Which solvable potential comes closest to a sum of two powers?

In the continuum in three dimensions, H = −∇² + V(r) (ħ = 1, mass ½), with V(r) = √r − 4/√r. With n radial nodes, bound the levels (n = 0, ℓ = 0), (n = 0, ℓ = 2), (n = 1, ℓ = 1) and (n = 2, ℓ = 0) by pointwise comparison with solvable potentials. Errors, in brackets, are relative to the kinetic energy.

Bounds are rounded outwards (lower ones down, upper ones up). Errors and the gap come from the printed numbers.

Let U be V plus the centrifugal term. If U − W ≥ c everywhere, min–max puts each level above c plus W's level, and U − W ≤ c puts it below. Each c is proved in interval arithmetic, for rounded parameters. Only some of the forms tried are listed. On each side the last is the best, leaving aside any that barely improves on a simpler one. Errors are measured from the middle of the node count's interval.

For n = 0, ℓ = 0, U = √r − 4/√r, and a validated node count gives −1.6601 < E < −1.6600, with a kinetic energy near 1.27.
- The Coulomb form, W = s(s − 1)/r² − b/r, has the level −b²/(2n + 2s)². With s = 1 and b = 2.29: W = −2.29/r and U − W ≥ −0.724, tightest at r ≈ 0.88. Adding −(2.29/2)² ≈ −1.311 gives E ≥ −2.04 (30%).
- The Pöschl–Teller form, W = α²s(s − 1)/sinh²(αr) − α²b(b + 1) sech²(αr), has the level −α²(b − s − 2n)² if b > s + 2n. With α = 1, s = 0.81 and b = 1.61: W = −0.1539/sinh²(r) − 4.2021 sech²(r) and U − W ≥ −1.254, tightest at r ≈ 0.31 and 1.5. Adding −(1·0.8)² ≈ −0.640 gives E ≥ −1.90 (19%).
- From below, the search found no gain from moving s away from 1 in the Coulomb form.
- The oscillator form, W = s(s − 1)/r² + b²r², has the level b(4n + 2s + 1). With s = 1 and b = 0.767: W = 0.588289r² and U − W ≤ −3.35, tightest at r ≈ 1.4. Adding 0.767·3 ≈ 2.301 gives E ≤ −1.04 (49%).
- The trigonometric Rosen–Morse form, W = s(s − 1)α²/sin²(αr) − bα cot(αr), has the level −b²/(2n + 2s)² + α²(n + s)² inside a wall at π/α. With α = 0.7, s = 1.18 and b = 2.4: W = 0.104076/sin²(0.7r) − 1.68 cot(0.7r) and U − W ≤ −1.212, tightest at r ≈ 0.39 and 1.7. Adding 0.826² − (2.4/2.36)² ≈ −0.3519 gives E ≤ −1.563 (7.6%).
- From above, the search found no gain from moving s away from 1 in the oscillator form.
The gap is 27%. This is how far the two best curves lie from U:
r | 0.28 | 0.61 | 1.1 | 1.9 | 2.8
probability inside r | 2% | 15% | 47% | 85% | 98%
Pöschl–Teller, below | 0.026 | 0.237 | 0.085 | 0.105 | 0.601
trigonometric Rosen–Morse, above | 0.101 | 0.043 | 0.035 | 0.009 | 0.316

For n = 0, ℓ = 2, U = √r − 4/√r + 6/r², and a validated node count gives 0.55211 < E < 0.55212, with a kinetic energy near 1.02.
- Coulomb, with s = 3 and b = 6.05: W = 6/r² − 6.05/r and U − W ≥ 1.439, tightest at r ≈ 3.0. Adding −(6.05/6)² ≈ −1.017 gives E ≥ 0.42 (13%).
- Pöschl–Teller, with α = 0.25, s = 2.48 and b = 6.02: W = 0.2294/sinh²(0.25r) − 2.641275 sech²(0.25r) and U − W ≥ 1.3181, tightest at r ≈ 2.0 and 4.0. Adding −(0.25·3.54)² ≈ −0.7832 gives E ≥ 0.534 (1.8%).
- Oscillator, with s = 3 and b = 0.283: W = 6/r² + 0.080089r² and U − W ≤ −1.248, tightest at r ≈ 3.5. Adding 0.283·7 ≈ 1.981 gives E ≤ 0.74 (18%).
- Trigonometric Rosen–Morse, with α = 0.24, s = 3.54 and b = 6.64: W = 0.51791616/sin²(0.24r) − 1.5936 cot(0.24r) and U − W ≤ 0.71906, tightest at r ≈ 2.1 and 4.1. Adding 0.8496² − (6.64/7.08)² ≈ −0.15775 gives E ≤ 0.5614 (0.91%).

For n = 1, ℓ = 1, U = √r − 4/√r + 2/r², and a validated node count gives 0.8097 < E < 0.8098, with a kinetic energy near 1.04.
- Coulomb, with s = 2 and b = 6.04: W = 2/r² − 6.04/r and U − W ≥ 1.435, tightest at r ≈ 3.0. Adding −(6.04/6)² ≈ −1.013 gives E ≥ 0.42 (37%).
- Pöschl–Teller, with α = 0.28, s = 1.55 and b = 6.02: W = 0.066836/sinh²(0.28r) − 3.31321536 sech²(0.28r) and U − W ≥ 1.2207, tightest at r ≈ 1.1 and 4.7. Adding −(0.28·2.47)² ≈ −0.4783 gives E ≥ 0.742 (6.5%).
- Oscillator, with s = 2 and b = 0.22: W = 2/r² + 0.0484r² and U − W ≤ −0.744, tightest at r ≈ 4.6. Adding 0.22·9 ≈ 1.980 gives E ≤ 1.24 (41%).
- Trigonometric Rosen–Morse, with α = 0.26, s = 2.52 and b = 5.67: W = 0.25893504/sin²(0.26r) − 1.4742 cot(0.26r) and U − W ≤ 0.6577, tightest at r ≈ 1.2 and 5.0. Adding 0.9152² − (5.67/7.04)² ≈ 0.1889 gives E ≤ 0.847 (3.6%).

For n = 2, ℓ = 0, U = √r − 4/√r, and a validated node count gives 1.062 < E < 1.063, with a kinetic energy near 1.06.
- Coulomb, with s = 1 and b = 6.02: W = −6.02/r and U − W ≥ 1.429, tightest at r ≈ 3.0. Adding −(6.02/6)² ≈ −1.007 gives E ≥ 0.42 (61%).
- Pöschl–Teller, with α = 0.36, s = 0.68 and b = 6.04: W = −0.02820096/sinh²(0.36r) − 5.51079936 sech²(0.36r) and U − W ≥ 1.02, tightest at r ≈ 0.35 and 4.9. Adding −(0.36·1.36)² ≈ −0.240 gives E ≥ 0.78 (27%).
- Oscillator, with s = 1 and b = 0.183: W = 0.033489r² and U − W ≤ −0.373, tightest at r ≈ 5.5. Adding 0.183·11 ≈ 2.013 gives E ≤ 1.64 (54%).
- Trigonometric Rosen–Morse, with α = 0.28, s = 1.53 and b = 4.41: W = 0.06357456/sin²(0.28r) − 1.2348 cot(0.28r) and U − W ≤ 0.619, tightest at r ≈ 0.61 and 5.8. Adding 0.9884² − (4.41/7.06)² ≈ 0.587 gives E ≤ 1.21 (14%).

By these comparisons, the step from (n = 0, ℓ = 2) up to (n = 1, ℓ = 1) is between 0.18 and 0.32, which proves their order.